Bound states of a waveguide junction with four leads

· ↑ ·
← A →
· ↓ ·

The lettered column is 1 wide, and the row is 1 high. Each arrow continues its row or column to infinity. With hard walls, bound the eigenvalues λₙ of −∇² below the continuum.

Bounds are rounded outwards (lower ones down, upper ones up). Gaps and percentages come from the printed numbers.

The leads are 1 wide, so the continuum's edge is π² = 9.869604. Cutting off the leads and separating these pieces, with Neumann conditions on all sides that aren't entirely wall, can only lower any level that lies below the edge:

piece | size | hard on | levels/π²
A | 1×1 | no side | 0 + 0 = 0; too high: 0 + 1 = 1

With one value below 1, at most one level lies there. Hard walls around A give 2, too high to show binding.

Cut each lead off. A hard wall at the cut raises the levels. A Robin wall with the coefficient κ = √(t − ε), where t is that lead's threshold, can only lower any level that lies below the energy ε. With ε at the edge, finite elements (Lehmann–Goerisch from below, Ritz from above) bracket the count:

lead kept, in widths | Robin levels ≥ | hard levels ≤ | count | time
0 | 0, 9.869, 9.869, 19.73 | 19.75 | 0 to 3 | 0.2 s
1/2 | 5.902, 11.77 | 7.462, 18.02 | 1 | 0.2 s
3/2 | 6.491, 10.40 | 6.529, 12.04 | 1 | 0.4 s

Putting ε at the level gives the lower bound below, and trial tails that decay at the rate κ give the upper one. Binding is the edge minus the upper bound.

n | κ | lower | upper | binding/edge | gap/binding
1 | 1.832 | 6.50997 | 6.51009 | 34.0% | 0.0036%

So exactly one level lies below the edge.